Bounding H² instead of H: the cluster model in a field on a triangle

Each site has a spin ½ with Pauli matrices X, Y, Z, and a string is a product of these. Enclose the lowest eigenvalue E₀ of
  (a) H = −4X₁Z₂Z₃ − 4Z₁X₂Z₃ − 4Z₁Z₂X₃ − 3X₁ − 3X₂ − 3X₃
  (b) H = −2X₁Z₂Z₃ − 2Z₁X₂Z₃ − 2Z₁Z₂X₃ − 3X₁ − 3X₂ − 3X₃

Bounds are rounded outwards (lower ones down, upper ones up). Percentages come from the rounded numbers as printed.

(a) A sum Σ aP of mutually anticommuting strings squares to Σ a², so it is at least −√(Σ a²). Splitting the terms into such groups,
  −3X₁ − 4Z₁Z₂X₃ ≥ −√(9 + 16) = −5
  −3X₂ − 4X₁Z₂Z₃ ≥ −√(9 + 16) = −5
  −3X₃ − 4Z₁X₂Z₃ ≥ −√(9 + 16) = −5
and E₀ ≥ −15.

In H², only commuting pairs leave cross terms:
  2(−4X₁Z₂Z₃)(−4Z₁X₂Z₃) = 32Y₁Y₂
  2(−4X₁Z₂Z₃)(−4Z₁Z₂X₃) = 32Y₁Y₃
  2(−4X₁Z₂Z₃)(−3X₁) = 24Z₂Z₃
  2(−4Z₁X₂Z₃)(−4Z₁Z₂X₃) = 32Y₂Y₃
  2(−4Z₁X₂Z₃)(−3X₂) = 24Z₁Z₃
  2(−4Z₁Z₂X₃)(−3X₃) = 24Z₁Z₂
  2(−3X₁)(−3X₂) = 18X₁X₂
  2(−3X₁)(−3X₃) = 18X₁X₃
  2(−3X₂)(−3X₃) = 18X₂X₃
So H² = 75 + 32Y₁Y₂ + 32Y₁Y₃ + 24Z₂Z₃ + 32Y₂Y₃ + 24Z₁Z₃ + 24Z₁Z₂ + 18X₁X₂ + 18X₁X₃ + 18X₂X₃.

Grouping again,
  18X₁X₂ + 24Z₁Z₃ + 32Y₂Y₃ ≤ √(324 + 576 + 1024) = 2√481
  24Z₁Z₂ + 18X₂X₃ + 32Y₁Y₃ ≤ √(576 + 324 + 1024) = 2√481
  32Y₁Y₂ + 18X₁X₃ + 24Z₂Z₃ ≤ √(1024 + 324 + 576) = 2√481
Thus H² ≤ 75 + 6√481 and E₀ ≥ −14.3733.

For an upper bound, take the state (unnormalized, with Z = 1 on ↑):
  3|↑↑↑⟩ + 2|↑↑↓⟩ + 2|↑↓↑⟩ − 2|↑↓↓⟩ + 2|↓↑↑⟩ − 2|↓↑↓⟩ − 2|↓↓↑⟩ − 3|↓↓↓⟩ on sites 1, 2 and 3, with ⟨X₁⟩ = ⟨X₂⟩ = ⟨X₃⟩ = 4/21, ⟨X₁Z₂Z₃⟩ = ⟨Z₁X₂Z₃⟩ = ⟨Z₁Z₂X₃⟩ = 20/21
This gives ⟨H⟩ = −4·(20/21) − 4·(20/21) − 4·(20/21) − 3·(4/21) − 3·(4/21) − 3·(4/21) = −92/7 ≤ −13.1428.

Hence −14.3733 ≤ E₀ ≤ −13.1428, a gap of 9.4% of the trial energy's depth below the spectrum's mean (at 0). Numerically (uncertified) E₀ ≈ −13.1655, so the lower bound has 98% of the slack.

(b) Grouping the terms,
  −3X₁ − 2Z₁Z₂X₃ ≥ −√(9 + 4) = −√13
  −3X₂ − 2X₁Z₂Z₃ ≥ −√(9 + 4) = −√13
  −3X₃ − 2Z₁X₂Z₃ ≥ −√(9 + 4) = −√13
and E₀ ≥ −3√13 ≥ −10.8167.

The cross terms are
  2(−2X₁Z₂Z₃)(−2Z₁X₂Z₃) = 8Y₁Y₂
  2(−2X₁Z₂Z₃)(−2Z₁Z₂X₃) = 8Y₁Y₃
  2(−2X₁Z₂Z₃)(−3X₁) = 12Z₂Z₃
  2(−2Z₁X₂Z₃)(−2Z₁Z₂X₃) = 8Y₂Y₃
  2(−2Z₁X₂Z₃)(−3X₂) = 12Z₁Z₃
  2(−2Z₁Z₂X₃)(−3X₃) = 12Z₁Z₂
  2(−3X₁)(−3X₂) = 18X₁X₂
  2(−3X₁)(−3X₃) = 18X₁X₃
  2(−3X₂)(−3X₃) = 18X₂X₃
So H² = 39 + 8Y₁Y₂ + 8Y₁Y₃ + 12Z₂Z₃ + 8Y₂Y₃ + 12Z₁Z₃ + 12Z₁Z₂ + 18X₁X₂ + 18X₁X₃ + 18X₂X₃.

Grouping again,
  18X₁X₂ + 12Z₁Z₃ + 8Y₂Y₃ ≤ √(324 + 144 + 64) = 2√133
  12Z₁Z₂ + 18X₂X₃ + 8Y₁Y₃ ≤ √(144 + 324 + 64) = 2√133
  8Y₁Y₂ + 18X₁X₃ + 12Z₂Z₃ ≤ √(64 + 324 + 144) = 2√133
Thus H² ≤ 39 + 6√133 and E₀ ≥ −10.4018.

For an upper bound, take the state:
  3|↑↑↑⟩ + 2|↑↑↓⟩ + 2|↑↓↑⟩ + 2|↑↓↓⟩ + 2|↓↑↑⟩ + 2|↓↑↓⟩ + 2|↓↓↑⟩ + 3|↓↓↓⟩ on sites 1, 2 and 3, with ⟨X₁⟩ = ⟨X₂⟩ = ⟨X₃⟩ = 20/21, ⟨X₁Z₂Z₃⟩ = ⟨Z₁X₂Z₃⟩ = ⟨Z₁Z₂X₃⟩ = 4/21
This gives ⟨H⟩ = −2·(4/21) − 2·(4/21) − 2·(4/21) − 3·(20/21) − 3·(20/21) − 3·(20/21) = −68/7 ≤ −9.7142.

Hence −10.4018 ≤ E₀ ≤ −9.7142, a gap of 7.1% of the trial energy's depth below the spectrum's mean (at 0). Numerically E₀ ≈ −9.7178, so the lower bound has over 99% of the slack.